A two-dimensional donor in a disc with a magnetic field: hypervirial bounds

In effective atomic units, H = ½(−i∇ + A)² − 1/r acts in the 2D continuum region r < 1.5, with ψ = 0 at r = 1.5. The vector potential A_φ = 2r describes a uniform field B = 4. States go as e^(imφ). Use moments of the density to locate E, the second level with m = 0, and its force on the wall at r = R = 1.5, meaning −∂E/∂R at fixed potential. Levels are counted within that sector.

Bounds, including intermediate ones, are rounded outwards (lower ones down, upper ones up). Gaps come from the printed numbers.

Here ½(m/r + A_φ)² = 2r². With r = 1.5x and e = 4.5E, u = √r × (radial function) obeys −u″ + Qu = eu, where Q = −(1/4)/x² − 3/x + (81/4)x². Let ∫u² dx = 1 and w = u′(1)². For g(0) = 0, the commutator with g∂ + ∂g gives ⟨Dg⟩ = g(1)w, where Dg = ½g‴ + 2(e − Q)g′ − Q′g. So
  g = x: w = 2e + 3⟨1/x⟩ − 81⟨x²⟩
  g = x²: w = 4e⟨x⟩ + ½⟨1/x⟩ + 9 − (243/2)⟨x³⟩
  g = x³: w = 6e⟨x²⟩ + 4 + 15⟨x⟩ − 162⟨x⁴⟩
  g = x⁴: w = 8e⟨x³⟩ + (27/2)⟨x⟩ + 21⟨x²⟩ − (405/2)⟨x⁵⟩
  g = x⁵: w = 10e⟨x⁴⟩ + 32⟨x²⟩ + 27⟨x³⟩ − 243⟨x⁶⟩
  g = x⁶: w = 12e⟨x⁵⟩ + (125/2)⟨x³⟩ + 33⟨x⁴⟩ − (567/2)⟨x⁷⟩
  g = x⁷: w = 14e⟨x⁶⟩ + 108⟨x⁴⟩ + 39⟨x⁵⟩ − 324⟨x⁸⟩
  g = x⁸: w = 16e⟨x⁷⟩ + (343/2)⟨x⁵⟩ + 45⟨x⁶⟩ − (729/2)⟨x⁹⟩
If Dg > 0 inside and g(1) ≤ 0, the two sides have opposite signs, so no level has that e. Dg is linear in e, so checking two energies excludes all between. The windows below are placed knowing the levels, from local-energy bounds.

g = −8x + 51x² − 108x³ + 96x⁴ − 32x⁵ has g(1) = −1 and
  x·Dg = e(−16x + 204x² − 648x³ + 768x⁴ − 320x⁵) + 3/2 + 27x − 324x² + 1640x³ − (14121/2)x⁴ + 17496x⁵ − 19440x⁶ + 7776x⁷.
At e = 3 that is 3/2 − 21x + 288x² − 304x³ − (9513/2)x⁴ + 16536x⁵ − 19440x⁶ + 7776x⁷, which stays above 0.27 on 0 < x < 1, coming closest near x = 0.43.
At e = 5 that is 3/2 − 53x + 696x² − 1600x³ − (6441/2)x⁴ + 15896x⁵ − 19440x⁶ + 7776x⁷, which stays above 0.36 on 0 < x < 1, coming closest near x = 0.05.
This excludes 3 ≤ e ≤ 5.

g = −13x + 122x² − 363x³ + 483x⁴ − 303x⁵ + 74x⁶ has g(1) = 0 and
  x·Dg = e(−26x + 488x² − 2178x³ + 3864x⁴ − 3030x⁵ + 888x⁶) + 22 − 354x + (2151/2)x² + 1500x³ − 18379x⁴ + 61248x⁵ − (195615/2)x⁶ + 73629x⁷ − 20979x⁸.
At e = 10 that is 22 − 614x + (11911/2)x² − 20280x³ + 20261x⁴ + 30948x⁵ − (177855/2)x⁶ + 73629x⁷ − 20979x⁸, which stays above 1.5 on 0 < x < 1, coming closest near x = 0.08.
At e = 12 that is 22 − 666x + (13863/2)x² − 24636x³ + 27989x⁴ + 24888x⁵ − (174303/2)x⁶ + 73629x⁷ − 20979x⁸, which stays above 0.23 on 0 < x < 1, coming closest near x = 0.54.
This excludes 10 ≤ e ≤ 12.

g = −2x + 13x² + 30x³ − 361x⁴ + 762x⁵ − 1993x⁷ + 2861x⁸ − 1683x⁹ + 373x¹⁰ has g(1) = 0 and
  x·Dg = e(−4x + 52x² + 180x³ − 2888x⁴ + 7620x⁵ − 27902x⁷ + 45776x⁸ − 30294x⁹ + 7460x¹⁰) + 1/2 + 237x − (8847/2)x² + 16965x³ + (37989/2)x⁴ − 220104x⁵ + 486037x⁶ − 487269x⁷ + (100251/2)x⁸ + 666993x⁹ − (2085669/2)x¹⁰ + 681615x¹¹ − (332343/2)x¹².
At e = 37 that is 1/2 + 89x − (4999/2)x² + 23625x³ − (175723/2)x⁴ + 61836x⁵ + 486037x⁶ − 1519643x⁷ + (3487675/2)x⁸ − 453885x⁹ − (1533629/2)x¹⁰ + 681615x¹¹ − (332343/2)x¹², which stays above 0.2 on 0 < x < 1, coming closest near x = 0.10.
At e = 41 that is 1/2 + 73x − (4583/2)x² + 24345x³ − (198827/2)x⁴ + 92316x⁵ + 486037x⁶ − 1631251x⁷ + (3853883/2)x⁸ − 575061x⁹ − (1473949/2)x¹⁰ + 681615x¹¹ − (332343/2)x¹², which stays above 0.058 on 0 < x < 1, coming closest near x = 0.38.
This excludes 37 ≤ e ≤ 41.

Local-energy bounds show that the second level is the only one between e = 12 and 37, with the next Δ ≈ 43.3 higher. For each degree of g, linear programs extend chains of excluded windows inwards from those two values until the steps become small, each aimed part of the way to the known level and checked exactly. On what is left, any g with g(1) = 1 puts w between the extremes of Dg.
degree | new windows | e ≥ | e ≤ | gap/Δ | w ≥ | w ≤ | seconds
4 | 0 | 12 | 37 | 0.58 | – | – | 0.04
6 | 1 | 12 | 37 | 0.58 | – | – | 0.07
8 | 5 | 19 | 37 | 0.42 | 26 | 61 | 0.2
10 | 16 | 22.1 | 26.6 | 0.10 | 30.7 | 38.4 | 0.4
12 | 15 | 22.9 | 25.3 | 0.055 | 32.0 | 36.0 | 0.5
14 | 16 | 23.2 | 24.7 | 0.035 | 32.7 | 35.0 | 0.7
16 | 16 | 23.50 | 24.39 | 0.021 | 33.0 | 34.6 | 0.8
The best of these give 5.22 ≤ E ≤ 5.42, and the force w/(2R³) = w/6.75 lies between 4.88 and 5.13.

The eigenfunction has e ≈ 23.93, ⟨1/x⟩ ≈ 4.249, ⟨x⟩ ≈ 0.5216 and ⟨x²⟩ ≈ 0.3311 (uncertified), so the first relation reads w ≈ 47.86 + 12.75 − 26.82 ≈ 33.8.